Raising a lower bound with T1 and T2 operators, a few at a time: one O–H σ bond and one O–O σ bond of hydrogen peroxide

Hydrogen peroxide (H₂O₂, SMILES OO, with its heavy atoms numbered from the left). Bond lengths in Å: O1–O2 1.42; O1–H3 0.96. We keep 4 electrons in 4 delocalized RHF/cc-pVDZ orbitals, named by their main parts, and freeze the other 14. Filled in the mean field: 1 = σ(O1–H3) + σ(O1–O2), 2 = σ(O1–H3) − σ(O1–O2). Empty: 3 = σ*(O1–O2), 4 = σ*(O1–H3).

Let a_p and b_p remove an up and a down electron from orbital p, and E_pq = a_p†a_q + b_p†b_q. Then H = Σ h_pq E_pq + ½ Σ (pq|rs) (E_pq E_rs − δ_qr E_ps) is defined by these rounded integrals, with h_pq = h_qp and (pq|rs) = (qp|rs) = (rs|pq). Any others are set to zero. That can drop small repulsion integrals, apart from their mean field, which we add to h. With that and the rounding, this H is only a model of the active space. Energies are in millihartree.
h11 = −3033, h22 = −2491, h33 = −1856, h44 = −1594, h12 = −35, h13 = −281, h14 = −222, h23 = 160, h24 = −193, h34 = 30
(11|11) = 783, (11|22) = 631, (11|33) = 616, (11|44) = 623, (22|22) = 623, (22|33) = 612, (22|44) = 532, (33|33) = 691, (33|44) = 465, (44|44) = 657
(12|12) = 139, (13|13) = 109, (14|14) = 96, (23|23) = 146, (24|24) = 93, (34|34) = 33
(11|12) = 48, (11|13) = 125, (11|14) = 89, (11|23) = −61, (11|24) = 59, (11|34) = 17, (22|12) = −14, (22|13) = 42, (22|14) = 69, (22|23) = −20, (22|24) = 66, (22|34) = −34, (33|12) = −88, (33|13) = 49, (33|14) = 91, (33|23) = 30, (33|24) = 61, (33|34) = −47, (44|12) = 117, (44|13) = 70, (44|14) = 14, (44|23) = −100, (44|24) = 29, (44|34) = 26
(12|13) = 19, (12|14) = −9, (12|23) = −71, (12|24) = 6, (12|34) = 34, (13|14) = 45, (13|23) = −88, (13|24) = 47, (13|34) = 17, (14|23) = −8, (14|24) = 77, (14|34) = −17, (23|24) = −50, (23|34) = −13, (24|34) = −28

E₀ is the lowest energy of this finite-basis H for N↑ = 2 up and N↓ = 2 down electrons. Write u_p = a_p†a_p and d_p = b_p†b_p for the occupations. ⟨H⟩ is linear in the moments, the expectation values of normal-ordered products, which make up the reduced density matrices (RDMs). As H is real, we can take the state to be real, so that a product and its adjoint have the same moment. We also average every state over exchanging up and down, so that ⟨d1⟩ = ⟨u1⟩ and so on. Minimizing ⟨H⟩ over all values of the moments that meet a chosen set of necessary conditions is a semidefinite program, and gives a lower bound (the variational 2-RDM method, or bootstrap).

The N-representability conditions that we impose are:
- Sum rules: ⟨(N↑ − 2)X⟩ = ⟨(N↓ − 2)X⟩ = 0, where X is 1, a_p†a_q or b_p†b_q.
- The square O†O has ⟨O†O⟩ ≥ 0 for every real combination O of the operators in a chosen basis, so that their moment matrix ⟨A†B⟩ is positive semidefinite. It has a block for each way of changing N↑ and N↓, up to exchanging them: a†a (with b†b and 1), a†b, aa, ba, a†a†, a†b†, a and a†. Complete blocks give the P (pair), Q (hole pair) and G (particle–hole) conditions.

For a cubic operator O, the three-body terms cancel in the anticommutator {O†, O} = O†O + OO†, which we take as its square. So ⟨{O†, O}⟩ ≥ 0 is one more condition on the same moments (Erdahl). Cubic operators in the basis get blocks of their own, with entries ⟨{A†, B}⟩. The blocks are a†aa (with b†ba) and b†aa, which if complete give the T2 condition, and aaa and baa, which give T1. As in the T2′ condition, block a†aa can also take linear operators L′ and L″, through ⟨(O + L′)†(O + L′) + (O + L″)(O + L″)†⟩ ≥ 0. We still write this as ⟨{O†, O}⟩, counting L′ and L″ among O's terms and marking them, as in a1′ and a1″.

This H is small enough to diagonalize, so we do that first. To make a trial state, we take the main kets of the exact lowest state, and optimize and round their amplitudes. This trial state, which we don't normalize, gives an upper bound. In its kets, pq creates the singlet pair a_p†b_q† + a_q†b_p†, and pp creates a_p†b_p†.
ψ = 1000|11 22⟩ − 105|11 33⟩ − 54|12 33⟩ − 51|11 44⟩ − 49|22 33⟩ + 39|12 44⟩ − 39|22 44⟩ + 31|11 34⟩ − 20|13 24⟩ − 20|22 34⟩ + 13|33 44⟩ − 5|14 22⟩ − 3|14 23⟩ + 2|14 33⟩ + 2|23 44⟩
Its energy is U ≈ −7449.164, and its correlation energy, counted from its first ket, is 53. The orbitals hold 1.98, 1.96, 0.04 and 0.02 electrons. By the gap we mean U minus the lower bound, and by a gain or loss a rise or fall of the lower bound. We also use E₀ to judge our progress and decide when to stop.

We start with every linear and quadratic operator in the basis. The bound is then −7450.491.

At each step we look for single operators or small groups that would rule out the current minimizer, and shortlist them, mainly by cheap estimates that use ψ. We try each candidate by solving again, and keep the one that raises the bound most per operator. Those that we show or work through are picked afterwards: the winner, and a sample that favours large gains and violations. Choices are made before rounding, and ties or very near ties are broken arbitrarily. Gains, losses and computed bounds follow from the rounded gaps, so a very small gain or loss shows as zero. Moments, matrix entries, weights and other diagnostics are each rounded from unrounded values, so they can disagree in the last digits, or show as zero when small. Numbers are computed in floating point unless they are called proved. Proved bounds are rounded outwards, and the windows between them come from the printed numbers, as do percentages. By the minimizer we mean the optimal moments, taken near their analytic centre if they aren't unique.

The dual solution is a certificate: it writes ⟨H⟩ as the bound plus nonnegative terms, such as weighted squares. A term's slack is its value in ψ, so the slacks add up to the gap and show where the bound, or ψ, falls short. In a tight certificate, an operator's square can therefore have a large weight only if the operator nearly annihilates ψ. A certificate's split into squares isn't unique, so squares that we quote in different places can come from different splits.

Step 1. The gap is 1.327. We try 22 candidates, and show 6.
Terms with most slack, taking at most one from each block: the square of u3 + d3 − 0.99 a1†a2 − 2.05 + … with weight 240 has 0.35; the square of a1†b4 + 0.92 a2†b3 − 0.82 a3†b3 + 0.71 a1†b2 + … with weight 66 has 0.11.
Gains from some candidates: b2†a2a1, b4†a3a1 and b4†a4a1 → 0.108; b3†a3a1, b4†a3a1 and b4†a3a2 → 0.096; b3†a4a1 and b3†a3a2 → 0.089; b4†a3a1 and b4†a4a1 → 0.086; b4a4a1, b3a4a2 and b4a4a2 → 0.096; b4a3a2 and b4a4a2 → 0.086.
A larger group can help where its members can't. So when progress is slow, we may also add many of a block's operators at once, and repeatedly drop those that the certificate needs least. Of the groups along the way that are small enough for one step (never over 14) and keep over 15% of the gain that the pruning starts with, we take the one that gains most per operator. Blocks that are hardly violated or lack fewer than four operators are left out. A dash means that the operators added gain too little to be worth pruning, or that pruning left no such group. In block a†aa the pruning starts from only 64 of the missing operators.
block | lowest eigenvalue if complete | missing operators | gain from all | group left by pruning | its gain | per operator
a†aa | −0.0035 | 96 | 1.299 | a4†a3a2, d1a3, b1†b2a3, b1†b2a4, b3†b4a1, b3†b2a2, b3†b1a3, d3a3, b4†b2a3, b4†b3a3, a3′, a3″ | 0.234 | 0.020
b†aa | −0.0017 | 24 | 1.204 | b1†a3a1, b1†a4a2, b2†a4a1, b2†a4a2, b2†a4a3, b3†a4a1, b3†a3a2, b3†a4a2, b4†a2a1, b4†a4a3 | 0.891 | 0.089
baa | −0.0017 | 24 | 1.204 | b2a2a1, b4a2a1, b1a3a1, b2a3a1, b3a3a1, b3a4a1, b2a3a2, b3a3a2, b1a4a2, b4a4a3 | 0.891 | 0.089
We keep b2a2a1, b4a2a1, b1a3a1, b2a3a1, b3a3a1, b3a4a1, b2a3a2, b3a3a2, b1a4a2 and b4a4a3.

If a square averages to −v at the minimizer, forcing it up to zero should raise the bound by about kv²/2, where k is its stiffness. A new operator often gains more than that, since it allows other squares too. One extra solve gives the stiffness of every square: 1/k = gᵀ(∇²Φ)⁻¹g, where g is the gradient of that average with respect to the independent moments, and Φ = −μ Σ log det is the interior-point solver's barrier, summed over the blocks and scalar inequalities, at the central path's point with μ = gap/200.

Step 2. The gap is 0.436. We try 23 candidates, and show 10.
Slack in each block or other part of the certificate, leaving out any that rounds to zero: a†a 0.236, a†b 0.025, aa 0.008, ba 0.019, a†a† 0.008, a†b† 0.039, baa 0.101.
(a) The minimizer has ⟨d1a3†a4⟩ = −0.0046 (−0.0041 in ψ; coefficient 68 in ⟨H⟩, counting every term with this moment) and ⟨u3⟩ = 0.0212 (0.0209 in ψ). For A = b2a3a2, B = b1a4a1, C = b1a3a1 and D = b4a4a3,
⟨{A†, A}⟩ = 1 − 2⟨u2⟩ − ⟨u3⟩ + ⟨u2u3⟩ + ⟨u2d2⟩ + ⟨u2d3⟩ = 0.00649
⟨{A†, B}⟩ = 0, ⟨{B†, B}⟩ = 1 − 2⟨u1⟩ − ⟨u4⟩ + ⟨u1u4⟩ + ⟨u1d1⟩ + ⟨u1d4⟩ = 0.00651
⟨{A†, C}⟩ = ⟨a1†b1†b2a2⟩ = 0.00559, ⟨{B†, C}⟩ = −⟨a3†a4⟩ + ⟨u1a3†a4⟩ + ⟨d1a3†a4⟩ = −0.00697, ⟨{C†, C}⟩ = 1 − 2⟨u1⟩ − ⟨u3⟩ + ⟨u1u3⟩ + ⟨u1d1⟩ + ⟨u1d3⟩ = 0.01349
⟨{A†, D}⟩ = −⟨a2†b2†b4a4⟩ = 0.0526, ⟨{B†, D}⟩ = ⟨a1†b1†b4a3⟩ = −0.0222, ⟨{C†, D}⟩ = −⟨a1†b1†b4a4⟩ = 0.0384, ⟨{D†, D}⟩ = 1 − ⟨u3⟩ − 2⟨u4⟩ + ⟨u3u4⟩ + ⟨u3d4⟩ + ⟨u4d4⟩ = 0.97
So O = A − 0.9B − 0.76C − 0.05D has ⟨{O†, O}⟩ = −0.00039, against 0.00013 in ψ.
Adding b1a4a1 would give the enlarged matrix the lowest eigenvalue −0.00028, whose eigenvector's square has stiffness 820000, which suggests a gain of 0.032. It gains 0.077.
(b) The minimizer has ⟨u3⟩ = 0.0212 (0.0209 in ψ) and ⟨u4⟩ = 0.00942 (0.00915 in ψ). For A = b3a4a1, B = b3a3a2 and C = b4a4a1,
⟨{A†, A}⟩ = 1 − ⟨u1⟩ − ⟨u3⟩ − ⟨u4⟩ + ⟨u1u4⟩ + ⟨u1d3⟩ + ⟨u3d4⟩ = 0.002151
⟨{A†, B}⟩ = ⟨a1†a4†a3a2⟩ = −0.004399, ⟨{B†, B}⟩ = 1 − ⟨u2⟩ − 2⟨u3⟩ + ⟨u2u3⟩ + ⟨u2d3⟩ + ⟨u3d3⟩ = 0.00933
⟨{A†, C}⟩ = −⟨a3†a4⟩ + ⟨d1a3†a4⟩ + ⟨d4a3†a4⟩ = −0.00116, ⟨{B†, C}⟩ = 0, ⟨{C†, C}⟩ = 1 − ⟨u1⟩ − 2⟨u4⟩ + ⟨u1u4⟩ + ⟨u1d4⟩ + ⟨u4d4⟩ = 0.0093
So O = A + 0.5B + 0.1C has ⟨{O†, O}⟩ = −0.000055, against 0.000020 in ψ.
Adding b4a4a1 would give eigenvalue −0.00010 and stiffness 6900000, so we expect 0.035. It gains 0.055.
Gains from other candidates: b2†a2a1, b4†a4a1 and b4†a3a2 → 0.023; b1a2a1 → 0.048; b3a2a1 → 0.048; b2a4a1 → 0.047; b2a4a1 and b2a4a3 → 0.069; b2a4a2 → 0.041; b2a4a3 → 0.007; b3a4a3 → 0.027.
We keep b1a4a1. Since b1a4a1 takes an electron from the nearly empty σ*(O1–H3), and its adjoint puts an electron into the nearly full orbital 1, both nearly annihilate ψ, and its square averages to only 0.0062 there. The new certificate has b1a4a1 in the square of b2a3a1 − 0.55 b1a3a1 − 0.47 b1a4a1 − 0.4 b3a4a1 + …, with weight 549, and its cross terms with b1a4a1 supply 207 of the coefficient 500 of ⟨d1a1†a3⟩ in ⟨H⟩.

Step 3. The gap is 0.359. We try 22 candidates, and show 7.
(a) The minimizer has ⟨u3⟩ = 0.0213 (0.0209 in ψ). For A = b3a4a1, B = b3a3a2 and C = b4a4a2,
⟨{A†, A}⟩ = 1 − ⟨u1⟩ − ⟨u3⟩ − ⟨u4⟩ + ⟨u1u4⟩ + ⟨u1d3⟩ + ⟨u3d4⟩ = 0.002073
⟨{A†, B}⟩ = ⟨a1†a4†a3a2⟩ = −0.004340, ⟨{B†, B}⟩ = 1 − ⟨u2⟩ − 2⟨u3⟩ + ⟨u2u3⟩ + ⟨u2d3⟩ + ⟨u3d3⟩ = 0.00931
⟨{A†, C}⟩ = ⟨a1†b3†b4a2⟩ = −0.00030, ⟨{B†, C}⟩ = ⟨a3†b3†b4a4⟩ = 0.00330, ⟨{C†, C}⟩ = 1 − ⟨u2⟩ − 2⟨u4⟩ + ⟨u2u4⟩ + ⟨u2d4⟩ + ⟨u4d4⟩ = 0.0165
So O = A + 0.5B − 0.1C has ⟨{O†, O}⟩ = −0.000045, against 0.000048 in ψ.
Adding b4a4a2 would give eigenvalue −0.00012 and stiffness 5300000, so we expect 0.038. It gains 0.064.
(b) The minimizer has ⟨u3⟩ = 0.0213 (0.0209 in ψ) and ⟨a2†b3†b2a3⟩ = −0.00032 (−0.00010 in ψ; coefficient 292 in ⟨H⟩). For A = b2a3a1, B = b3a2a1, C = b2a3a2 and D = b1a3a1,
⟨{A†, A}⟩ = 1 − ⟨u1⟩ − ⟨u2⟩ − ⟨u3⟩ + ⟨u1u3⟩ + ⟨u1d2⟩ + ⟨u2d3⟩ = 0.00432
⟨{A†, B}⟩ = ⟨a2†b3†b2a3⟩ = −0.00032, ⟨{B†, B}⟩ = 1 − ⟨u1⟩ − ⟨u2⟩ − ⟨u3⟩ + ⟨u1u2⟩ + ⟨u1d3⟩ + ⟨u2d3⟩ = 0.00062
⟨{A†, C}⟩ = −⟨a1†a2⟩ + ⟨u3a1†a2⟩ + ⟨d2a1†a2⟩ = 0.00440, ⟨{B†, C}⟩ = −⟨a1†b3†b2a3⟩ = 0.00094, ⟨{C†, C}⟩ = 1 − 2⟨u2⟩ − ⟨u3⟩ + ⟨u2u3⟩ + ⟨u2d2⟩ + ⟨u2d3⟩ = 0.00651
⟨{A†, D}⟩ = −⟨a1†a2⟩ + ⟨d1a1†a2⟩ + ⟨d3a1†a2⟩ = 0.00717, ⟨{B†, D}⟩ = ⟨a1†b3†b2a3⟩ = −0.00094, ⟨{C†, D}⟩ = ⟨a1†b1†b2a2⟩ = 0.0056, ⟨{D†, D}⟩ = 1 − 2⟨u1⟩ − ⟨u3⟩ + ⟨u1u3⟩ + ⟨u1d1⟩ + ⟨u1d3⟩ = 0.0136
So O = A + 0.9B − 0.6C − 0.2D has ⟨{O†, O}⟩ = −0.00035, against 0.000073 in ψ.
Adding b3a2a1 would give eigenvalue −0.00020 and stiffness 740000, so we expect 0.015. It gains 0.057.
Gains from other candidates: b2†a2a1, b4†a4a1 and b4†a3a2 → 0.006; b1a2a1 → 0.053; b2a4a1 → 0.018; b2a4a2, b1a4a3 and b3a4a3 → 0.086; b2a4a3 → 0.020.
We keep b4a4a2. Since b4a4a2 takes an electron from the nearly empty σ*(O1–H3), and its adjoint puts an electron into the nearly full orbital 2, both nearly annihilate ψ, and its square averages to only 0.016 there.

Step 4. The gap is 0.295. We try 22 candidates, and show 8.
Slack by part: a†a 0.183, a†b 0.010, aa 0.002, ba 0.013, a†a† 0.002, a†b† 0.022, baa 0.063.
Terms with most slack: the square of a2†a3 + b2†b3 − 0.99 a1†a3 − 0.99 b1†b3 + … with weight 134 has 0.13; the square of b4a2a1 − 0.8 b3a4a1 − 0.6 b3a3a1 + 0.29 b3a3a2 + … with weight 370 has 0.042.
(a) The minimizer has ⟨u3⟩ = 0.02118 (0.02086 in ψ). For A = b4a3a1, B = b3a4a1, C = b4a4a2 and D = b2a3a2,
⟨{A†, A}⟩ = 1 − ⟨u1⟩ − ⟨u3⟩ − ⟨u4⟩ + ⟨u1u3⟩ + ⟨u1d4⟩ + ⟨u3d4⟩ = 0.001440
⟨{A†, B}⟩ = ⟨a3†b4†b3a4⟩ = 0.001562, ⟨{B†, B}⟩ = 1 − ⟨u1⟩ − ⟨u3⟩ − ⟨u4⟩ + ⟨u1u4⟩ + ⟨u1d3⟩ + ⟨u3d4⟩ = 0.00212
⟨{A†, C}⟩ = ⟨a1†a3†a4a2⟩ = 0.00195, ⟨{B†, C}⟩ = ⟨a1†b3†b4a2⟩ = −0.00050, ⟨{C†, C}⟩ = 1 − ⟨u2⟩ − 2⟨u4⟩ + ⟨u2u4⟩ + ⟨u2d4⟩ + ⟨u4d4⟩ = 0.0166
⟨{A†, D}⟩ = ⟨a1†b4†b2a2⟩ = −0.00071, ⟨{B†, D}⟩ = 0, ⟨{C†, D}⟩ = ⟨a2†b3†b4a4⟩ = 0.0002, ⟨{D†, D}⟩ = 1 − 2⟨u2⟩ − ⟨u3⟩ + ⟨u2u3⟩ + ⟨u2d2⟩ + ⟨u2d3⟩ = 0.0063
So O = A − 0.7B − 0.14C + 0.1D has ⟨{O†, O}⟩ = −0.00011, against 0.000080 in ψ.
Adding b4a3a1 would give eigenvalue −0.00027 and stiffness 240000, so we expect 0.009. It gains 0.015.
(b) The minimizer has ⟨u3⟩ = 0.02118 (0.02086 in ψ). For A = b3a2a1, B = b2a3a1 and C = b2a3a2,
⟨{A†, A}⟩ = 1 − ⟨u1⟩ − ⟨u2⟩ − ⟨u3⟩ + ⟨u1u2⟩ + ⟨u1d3⟩ + ⟨u2d3⟩ = 0.00056
⟨{A†, B}⟩ = ⟨a2†b3†b2a3⟩ = −0.00027, ⟨{B†, B}⟩ = 1 − ⟨u1⟩ − ⟨u2⟩ − ⟨u3⟩ + ⟨u1u3⟩ + ⟨u1d2⟩ + ⟨u2d3⟩ = 0.00439
⟨{A†, C}⟩ = −⟨a1†b3†b2a3⟩ = 0.00090, ⟨{B†, C}⟩ = −⟨a1†a2⟩ + ⟨u3a1†a2⟩ + ⟨d2a1†a2⟩ = 0.00442, ⟨{C†, C}⟩ = 1 − 2⟨u2⟩ − ⟨u3⟩ + ⟨u2u3⟩ + ⟨u2d2⟩ + ⟨u2d3⟩ = 0.00633
So O = A + 0.6B − 0.6C has ⟨{O†, O}⟩ = −0.00017, against 0.000090 in ψ.
Adding b3a2a1 would give eigenvalue −0.00020 and stiffness 690000, so we expect 0.014. It gains 0.057.
Gains from other candidates: b2†a2a1, b3†a3a1 and b3†a4a1 → 0.008; b4a4a1 → 0.041; b1a3a2 → 0.016; b3a4a2 → 0.014; b1a4a3 → 0.030; b3a4a3 → 0.014.
We keep b3a2a1.

Step 5. The gap is 0.238. We try 17 candidates, and show 8.
add | lowest eigenvector of the enlarged matrix | eigenvalue −v | eigenvector's square in ψ | k | kv²/2 | gain
b1†a3a1, b1†a4a1, b2†a3a2 | 0.7 b1†a3a1 + 0.6 b2†a3a2 + 0.2 b1†a4a1 | −0.000039 | 0.000022 | 1800000 | 0.001 | 0.001
b1a2a1 | 0.7 b3a3a1 − 0.4 b3a3a2 − 0.4 b4a2a1 − 0.014 b1a2a1 + … | −0.00011 | 0.000008 | 6100000 | 0.037 | 0.037
b4a3a1 | 0.7 b4a3a1 + 0.4 b2a3a2 − 0.4 b1a3a1 − 0.3 b1a4a1 + … | −0.00021 | 0.000019 | 370000 | 0.008 | 0.028
b4a4a1 | 0.6 b4a2a1 − 0.4 b3a3a1 − 0.4 b4a4a1 + 0.4 b3a3a2 + … | −0.00012 | 0.000007 | 1000000 | 0.007 | 0.031
b1a3a2 | 0.7 b1a3a2 − 0.5 b3a2a1 − 0.4 b2a3a1 − 0.3 b1a4a2 + … | −0.00011 | 0.000009 | 1500000 | 0.009 | 0.020
b2a4a2 | 0.8 b1a4a2 + 0.3 b3a2a1 + 0.3 b2a3a1 + 0.2 b2a4a2 + … | −0.000065 | 0.0000028 | 12000000 | 0.025 | 0.035
b3a4a2 | 0.7 b3a4a2 + 0.6 b4a2a1 − 0.3 b3a4a1 − 0.2 b3a3a1 + … | −0.00012 | 0.000020 | 540000 | 0.004 | 0.013
b1a4a3 | 0.7 b1a4a3 − 0.4 b2a3a2 + 0.4 b3a4a1 + 0.3 b3a3a1 + … | −0.00018 | 0.000002 | 560000 | 0.009 | 0.031
We keep b1a2a1.

Step 6. The gap is 0.201. We try 18 candidates.
Terms with most slack: the square of a1†a3 + b1†b3 + 0.98 a1†a4 + 0.98 b1†b4 + … with weight 140 has 0.09; the square of b4a2a1 − 0.82 b1a4a2 − 0.62 b2a3a2 + 0.61 b1a3a1 + … with weight 285 has 0.028.
As a check, we then solve for each operator not yet in block baa, with these gains: b4a3a1 → 0.024; b2a4a1 → 0.024; b4a4a1 → 0.008; b1a3a2 → 0.020; b4a3a2 → 0.013; b2a4a2 → 0.028; b3a4a2 → 0.021; b1a4a3 → 0.023; b2a4a3 → 0.012; b3a4a3 → 0.026.
The best of these is also the best of our candidates. We keep b2a4a2. The new certificate has b2a4a2 in the square of b1a4a2 + 0.89 b2a3a1 − 0.36 b1a3a1 + 0.33 b2a4a2 + …, with weight 441, and its cross terms with b2a4a2 supply 287 of the coefficient 468 of ⟨d4a1†a2⟩ in ⟨H⟩.

Step 7. The gap is 0.173. We try 15 candidates, and show 9.
add | eigenvector | −v | in ψ | k | kv²/2 | gain
b1†a2a1, b4†a4a1, b4†a3a2 | 0.9 b4†a4a1 + 0.4 b1†a2a1 + 0.3 b4†a3a2 | −0.0000056 | 0.000014 | 18000000 | <0.001 | 0.000
b2†a2a1, b4†a4a1, b4†a3a2 | 0.8 b4†a4a1 + 0.4 b4†a3a2 − 0.4 b2†a2a1 | −0.000022 | 0.0000056 | 2100000 | 0.001 | 0.001
b4a3a1 | 0.7 b4a3a1 + 0.5 b2a3a2 − 0.3 b1a3a1 − 0.3 b4a2a1 + … | −0.00015 | 0.000008 | 480000 | 0.005 | 0.010
b2a4a1 | 0.6 b2a4a1 + 0.5 b4a2a1 − 0.3 b3a4a1 + 0.3 b1a4a1 + … | −0.000067 | 0.000017 | 1400000 | 0.003 | 0.016
b4a3a2 | 0.7 b4a3a2 + 0.4 b2a3a1 − 0.4 b1a3a1 + 0.2 b2a3a2 + … | −0.00014 | 0.000008 | 1000000 | 0.010 | 0.014
b3a4a2 | 0.7 b3a4a2 − 0.6 b3a2a1 + 0.3 b1a4a1 − 0.2 b3a3a2 + … | −0.000069 | 0.0000028 | 740000 | 0.002 | 0.009
b1a4a3 | 0.7 b1a4a3 − 0.6 b2a3a2 + 0.3 b1a3a1 + 0.2 b1a4a1 + … | −0.00016 | 0.000005 | 450000 | 0.006 | 0.007
b2a4a3 | 0.7 b2a4a3 − 0.5 b2a3a2 + 0.3 b1a4a1 + 0.3 b1a3a1 + … | −0.00011 | 0.000009 | 790000 | 0.005 | 0.009
b3a4a3 | 0.6 b4a2a1 + 0.5 b2a4a2 − 0.5 b1a4a1 + 0.04 b3a4a3 + … | −0.000033 | 0.0000059 | 7800000 | 0.004 | 0.011
We keep b2a4a1.

Step 8. The gap is 0.157. We try 11 candidates, and show 6.
add | eigenvector | −v | in ψ | k | kv²/2 | gain
b4a3a1 | 0.7 b4a3a1 + 0.5 b2a3a2 + 0.4 b4a2a1 − 0.2 b3a4a1 + … | −0.00012 | 0.000003 | 730000 | 0.005 | 0.007
b1a3a2 | 0.7 b1a3a2 − 0.5 b1a3a1 + 0.3 b3a3a1 − 0.3 b3a3a2 + … | −0.000022 | 0.0000023 | 10000000 | 0.002 | 0.006
b4a3a2 | 0.7 b4a3a2 + 0.5 b2a3a1 − 0.3 b1a3a1 + 0.2 b1a4a2 + … | −0.00012 | 0.000007 | 1300000 | 0.009 | 0.012
b3a4a2 | 0.7 b3a4a2 − 0.6 b3a2a1 − 0.2 b2a4a1 + 0.2 b1a4a1 + … | −0.000058 | 0.0000035 | 1200000 | 0.002 | 0.010
b2a4a3 | 0.7 b2a4a3 − 0.4 b2a3a2 + 0.4 b1a3a1 − 0.3 b1a4a2 + … | −0.000087 | 0.0000055 | 1000000 | 0.004 | 0.009
b3a4a3 | 0.7 b2a4a2 + 0.5 b4a2a1 + 0.4 b2a4a1 + 0.03 b3a4a3 + … | −0.000034 | 0.0000079 | 8600000 | 0.005 | 0.010
We keep b4a3a2. The new certificate has b4a3a2 in the square of b3a4a1 − 0.64 b4a3a2 + 0.52 b3a3a1 − 0.36 b2a3a1 + …, with weight 248.

Step 9. The gap is 0.145. We try 11 candidates, and show 6.
Terms with most slack: the square of a1†a4 + b1†b4 + 0.84 a1†a3 + 0.84 b1†b3 + … with weight 177 has 0.073.
add | eigenvector | −v | in ψ | k | kv²/2 | gain
b3†a4a1, b3†a3a2, b4†a4a2 | 0.9 b3†a3a2 + 0.3 b3†a4a1 + 0.3 b4†a4a2 | −0.000012 | 0.0000053 | 5300000 | <0.001 | 0.001
b4a3a1 | 0.7 b4a3a1 − 0.5 b3a4a1 − 0.4 b2a3a1 + 0.2 b1a3a1 + … | −0.000045 | 0.0000012 | 1500000 | 0.002 | 0.003
b4a4a1 | 0.6 b4a4a1 + 0.4 b4a2a1 + 0.4 b4a4a2 − 0.4 b1a4a2 + … | −0.000048 | 0.0000037 | 820000 | 0.001 | 0.003
b1a3a2 | 0.7 b1a3a2 − 0.5 b1a3a1 − 0.4 b3a2a1 + 0.2 b2a3a1 + … | −0.000020 | 0.0000013 | 7400000 | 0.001 | 0.004
b1a4a3 | 0.7 b1a4a3 + 0.4 b2a3a1 + 0.3 b4a3a2 + 0.3 b3a4a1 + … | −0.000023 | 0.0000039 | 2700000 | 0.001 | 0.007
b3a4a3 | 0.7 b2a4a2 + 0.4 b4a2a1 + 0.4 b2a4a1 + 0.04 b3a4a3 + … | −0.000033 | 0.0000085 | 12000000 | 0.007 | 0.010
We keep b3a4a3, which takes three electrons from σ*(O1–O2) and σ*(O1–H3). To see why b2a4a2 and b3a4a3 go together, note that (b2a4a2)†|11 33⟩ = (b3a4a3)†|11 22⟩. These kets have amplitudes −105 and 1000 in ψ, so they cancel in the adjoint of b2a4a2 + 0.1 b3a4a3. Its square averages to 0.0027 in ψ, against 0.014 for b2a4a2 alone.

Step 10. The gap is 0.135. We try 7 candidates, and show 6.
Slack by part: a†a 0.071, a†b 0.005, ba 0.014, a†b† 0.024, baa 0.021.
add | eigenvector | −v | in ψ | k | kv²/2 | gain
b4a3a1 | 0.7 b4a3a1 − 0.4 b2a3a2 + 0.3 b1a3a1 + 0.3 b3a2a1 + … | −0.000023 | 0.0000022 | 2100000 | 0.001 | 0.002
b4a3a1, b1a3a2, b1a4a3 | 0.5 b4a3a1 − 0.4 b1a4a3 + 0.4 b1a3a1 − 0.4 b1a3a2 + … | −0.000040 | 0.0000027 | 1100000 | 0.001 | 0.007
b4a4a1 | 0.6 b4a4a1 − 0.5 b1a4a2 + 0.4 b4a4a2 + 0.3 b4a2a1 + … | −0.000032 | 0.0000048 | 2500000 | 0.001 | 0.002
b1a3a2 | 0.7 b1a3a2 − 0.3 b3a3a1 + 0.3 b4a3a2 − 0.2 b1a3a1 + … | −0.0000089 | 0.0000027 | 8300000 | <0.001 | 0.002
b1a4a3 | 0.7 b1a4a3 + 0.4 b2a3a2 + 0.3 b1a4a2 − 0.3 b1a3a1 + … | −0.000025 | 0.0000020 | 1000000 | <0.001 | 0.003
b2a4a3 | 0.6 b2a4a3 − 0.5 b2a3a2 − 0.4 b1a4a2 + 0.3 b4a2a1 + … | −0.000010 | 0.0000041 | 5900000 | <0.001 | 0.001
We keep b1a4a3.

Step 11. The gap is 0.132. We try 7 candidates, and show 4.
add | eigenvector | −v | in ψ | k | kv²/2 | gain
b4a3a1 | 0.6 b4a3a1 + 0.4 b3a4a1 + 0.3 b1a3a1 − 0.3 b2a3a1 + … | −0.000013 | 0.0000018 | 5900000 | <0.001 | 0.002
b4a4a1 | 0.6 b4a4a1 − 0.4 b1a4a2 + 0.4 b4a4a2 − 0.3 b1a4a1 + … | −0.000017 | 0.0000034 | 4000000 | 0.001 | 0.004
b3a4a2 | 0.6 b3a4a2 − 0.6 b3a2a1 + 0.2 b4a2a1 + 0.2 b4a3a2 + … | −0.000028 | 0.0000025 | 1700000 | 0.001 | 0.002
b2a4a3 | 0.6 b2a4a3 + 0.6 b2a3a1 − 0.4 b2a3a2 + 0.2 b3a4a1 + … | −0.000016 | 0.0000026 | 1500000 | <0.001 | 0.001
We keep b4a4a1.

In tables, O combines the new operators, and perhaps some already in the basis, so that its square has a negative average at the minimizer.

Steps 12 to 14, showing only what we keep:
step | gap | add | O | ⟨{O†, O}⟩ | in ψ | gain
12 | 0.128 | b1a3a2 | (no short one found with round coefficients and a sizeable violation) | – | – | 0.002
13 | 0.126 | b2a4a3 | (no short one found with round coefficients and a sizeable violation) | – | – | 0.001
14 | 0.125 | b4a3a1 | (no short one found with round coefficients and a sizeable violation) | – | – | 0.002

At steps 12 and 13 we also tried adding many operators at once and pruning them, but got no better small group. With 23 operators added, the bound is −7449.287 and the gap is 0.123. We stop here, because we find no single operator or small group that rules out the minimizer. Adding many operators at once and pruning them gives no useful small group either.

To judge what completing one block would gain, we can add up kv²/2 over the negative eigenvectors that it would have at the last minimizer:
block | lowest eigenvalue | Σ kv²/2 | gain
a†aa | −0.00048 | 0.092 | 0.095
b†aa | 0 | 0 | 0.000
aaa | 0 | 0 | 0.000
baa | 0 | 0 | 0.000
Completing every cubic block would leave a gap of 0.028.

To see which of the first 13 choices still matter, we take each out of the final basis in turn:
operators | gain when added | loss if removed now
b2a2a1, b4a2a1, b1a3a1, b2a3a1, b3a3a1, b3a4a1, b2a3a2, b3a3a2, b1a4a2, b4a4a3 | 0.891 | 0.508
b1a4a1 | 0.077 | 0.009
b4a4a2 | 0.064 | 0.003
b3a2a1 | 0.057 | 0.024
b1a2a1 | 0.037 | 0.004
b2a4a2 | 0.028 | 0.007
b2a4a1 | 0.016 | 0.001
b4a3a2 | 0.012 | 0.002
b3a4a3 | 0.010 | 0.005
b1a4a3 | 0.003 | 0.002
b4a4a1 | 0.004 | 0.004
b1a3a2 | 0.002 | 0.002
b2a4a3 | 0.001 | 0.002

Call an orbital full if it holds over 1.5 electrons in ψ, empty if under 0.5, and otherwise half-full. This is what the bound loses when a whole class of operators is taken out of the basis, leaving aside the constant and any linear operators:
takes electrons from | puts them into | operators | loss
full, full, full | – | 2 | 0.011
empty, full, full | – | 10 | 0.239
empty, empty, full | – | 9 | 0.219
empty, empty, empty | – | 2 | 0.022

The sum-of-squares certificate for the conditions that we chose, rounded to rational numbers and verified in exact arithmetic, proves E₀ ≥ −7449.288. These are some of its main squares:
weight | operator | slack
557 | b1a4a2 + 0.47 b3a2a1 + 0.43 b2a4a2 − 0.4 b1a3a2 + … | 0.002
421 | b4a2a1 + 0.75 b1a4a1 + 0.59 b1a3a1 − 0.54 b3a2a1 + … | 0.008
386 | b4a4a1 + 0.7 b4a4a2 + 0.63 b1a4a3 − 0.56 b4a3a1 + … | 0.004
301 | b3a4a1 + 0.69 b2a4a3 − 0.61 b3a2a1 − 0.57 b2a4a2 + … | 0.004
165 | b4a3a1 − 0.7 b4a3a2 + 0.58 b2a4a3 − 0.4 b1a3a2 + … | 0.003
77 | b2a4a1 − 0.91 b1a3a2 + 0.76 b2a4a2 − 0.61 b4a3a2 + … | 0.001

With the trial state, we have proved −7449.288 ≤ E₀ ≤ −7449.164, a window of 0.124, or 0.23% of ψ's correlation energy. Our earlier diagonalization gave E₀ ≈ −7449.192, so the lower bound is off by 0.096 and the upper by 0.028.